Band minimum with Rashba spin–orbit coupling and a Zeeman term, in a centred rectangular lattice with plane group cm

A spin-½ particle in the infinite plane has H = p² + 0.5 p₁σy − 0.5 p₂σx + 0.1 σz + V, where p₁ and p₂ are the components of −i∇ along ∇x and across it (on the side of ∇y), and

V = 3 C₁ + 2.5 C₂
C₁ = cos x sin y
C₂ = cos 2x sin 2y

The coordinates are the phases bᵢ·r of the conventional cell's reciprocal basis, so ∇² = ∂x² + 1.5∂y², with energies in units of ħ²b₁²/2m. Reciprocal vectors G = (h, j) have integer entries with h + j even, and |G|² = h² + 1.5j². Bound its least energy E₁ over all Bloch vectors. Γ is the point k = 0.

Bounds are rounded outwards (lower ones down, upper ones up), and squared distances are rounded up. Percentages come from the printed numbers.

Term by term V ≥ −(3×1 + 2.5×1) = −5.5, and subdividing the cell proves V ≥ v = −4.81. First bound E₀, the least energy of p² + V, whose eigenfunction is positive and so fully symmetric.

function | t = p² | mean square
f₁ = 1 | 0 | 1
f₂ = cos x cos y | 2.5 | 1/4
f₃ = cos x sin y | 2.5 | 1/4
f₄ = cos 2x | 4 | 1/2
f₅ = cos 2y | 6 | 1/2
f₆ = cos 2x cos 2y | 10 | 1/4
f₇ = cos 2x sin 2y | 10 | 1/4
f₈ = cos 3x cos y | 10.5 | 1/4
f₉ = cos x cos 3y | 14.5 | 1/4
f₁₀ = cos 3x cos 3y | 22.5 | 1/4

C₁f₁ = f₃
C₂f₁ = f₇
Vf₁ = 3 f₃ + 2.5 f₇
C₁f₃ = (1/4) f₁ + (1/4) f₄ − (1/4) f₅ − (1/4) f₆
C₂f₃ = (1/4) f₂ + (1/4) f₈ − (1/4) f₉ − (1/4) f₁₀
Vf₃ = 0.75 f₁ + 0.625 f₂ + 0.75 f₄ − 0.75 f₅ − 0.75 f₆ + 0.625 f₈ − 0.625 f₉ − 0.625 f₁₀

Orthogonal to f₁ and f₃, p² + V ≥ t + v ≥ 2.5 − 4.81 = −2.31. So E = −2.451 is a lower bound if the Schur complement of p² + V − E on f₁ and f₃ is nonnegative. Each other function lowers that by at most the product of its couplings over t + v − E, which leaves [[a, b], [b, c]], with
a = 2.451 − 1.5625/7.641 ≥ 2.2465
c = 1.23775 − (25/256)/0.141 − 0.28125/1.641 − 0.28125/3.641 − 0.140625/7.641 − (25/256)/8.141 − (25/256)/12.141 − (25/256)/20.141 ≥ 0.2532
b = 0.75
As a > 0 and ac ≥ b², E₀ ≥ −2.451. From above, f₁ + u f₃ has energy (1.5 u + 0.625 u²)/(1 + 0.25 u²), and u = −0.94 gives E₀ ≤ −0.702. More functions give −0.9870 ≤ E₀ ≤ −0.9869.

Without V the least energy is min [p² − √(0.25 p² + 0.01)] = −0.1025, so E₁ ≥ −4.913. Multiplying the minimizing spinor plane wave by that eigenfunction gives E₁ ≤ E₀ − 0.1025 ≤ −1.089. Completing squares, H = (p₁ + 0.25σy)² + (p₂ − 0.25σx)² − 0.125 + 0.1σz + V. A gauge field, even a matrix one, can't bring the kinetic energy below that of the spinor's modulus, so this diamagnetic inequality gives E₁ ≥ E₀ − 0.125 − 0.1 ≥ −1.212. Or give a share s of p² to the spin terms and the rest to V, and add the two parts' least energies. These rows include the best of s = 0.1, 0.2, …, 0.9:

s | spin part ≥ | lattice part ≥ | E₁ ≥
0.2 | −0.321 | −1.191 | −1.512
0.4 | −0.173 | −1.484 | −1.657

V's symmetries, with the spin turned to match and time reversed for each reflection, leave 1/2 of the zone, a polygon with corners (1, 0), (−1, 0), (1, 1/6), (0, 5/6) and (−1, 1/6). Keep 138 spinor waves, and use H ≥ p² − 0.5 |p| − 4.91 on the rest, with |p| ≥ |G| − max |k|, in a Schur complement at energy 1.1, to get a lower matrix. Cut the domain into cells, and let μ be the lower matrix's least eigenvalue at k, which is at most the lowest band there. For any point c, μ − |k − c|² is concave in k, so its least value at the corners bounds the whole cell. With rounded entries, eight triangles give E₁ ≥ −1.440:

corners | μ there | c | squared distance to c | least difference
(0, 0), (−1, 0), (0, 1/12) | −1.147, −0.970, −1.146 | (−0.41, 0.04) | 0.171, 0.351, 0.171 | −1.321
(0, 1/12), (−1, 0), (−1, 1/6) | −1.146, −0.970, −0.987 | (−0.42, 0.12) | 0.179, 0.358, 0.340 | −1.328
(0, 1/12), (0, 5/6), (−1, 1/6) | −1.146, −0.987, −0.987 | (−0.39, 0.39) | 0.294, 0.447, 0.447 | −1.440
(1/2, 5/12), (0, 5/6), (0, 1/12) | −1.061, −0.987, −1.146 | (0.03, 0.39) | 0.222, 0.296, 0.142 | −1.288
(1/2, 5/12), (1, 1/6), (0, 5/6) | −1.061, −0.987, −0.987 | (0.5, 0.5) | 0.011, 0.417, 0.417 | −1.404
(1, 0), (0, 0), (0, 1/12) | −0.970, −1.147, −1.146 | (0.41, 0.04) | 0.351, 0.171, 0.171 | −1.321
(1, 0), (1/2, 5/12), (0, 1/12) | −0.970, −1.061, −1.146 | (0.41, 0.05) | 0.352, 0.210, 0.170 | −1.322
(1, 0), (1, 1/6), (1/2, 5/12) | −0.970, −0.987, −1.061 | (0.71, 0.25) | 0.178, 0.095, 0.086 | −1.148

Ritz's value at Γ gives E₁ ≤ −1.146822. The slack is the distance to the best upper bound, as a share of E₀ − E₁ ≈ 0.160. Now bisect the worst cell repeatedly, each half keeping its parent's bound if that is better. Here the corner values and distances aren't rounded.

method | E₁ ≥ | slack | time
diamagnetic | −1.212 | 41% | –
sharing, s = 0.2 | −1.512 | 228% | –
three triangles | −1.989 | 526% | 57 ms
eight triangles | −1.435 | 180% | 0.2 s
30 triangles | −1.187 | 25% | 1.2 s
120 triangles | −1.14703 | 0.13% | 4.0 s
500 triangles | −1.146830 | 0.0050% | 15 s

So −1.146830 ≤ E₁ ≤ −1.146822. The spin terms gain between 1.55 and 1.57 times what they do without V. At other couplings:

spin–orbit terms times | E₀ − E₁ | without V | a near-best k
0.5 | [0.114, 0.115] | 0.100 | (0, 0)
1 | [0.159, 0.160] | 0.103 | (0, 0)
1.5 | [0.255, 0.258] | 0.158 | (−0.38, 0)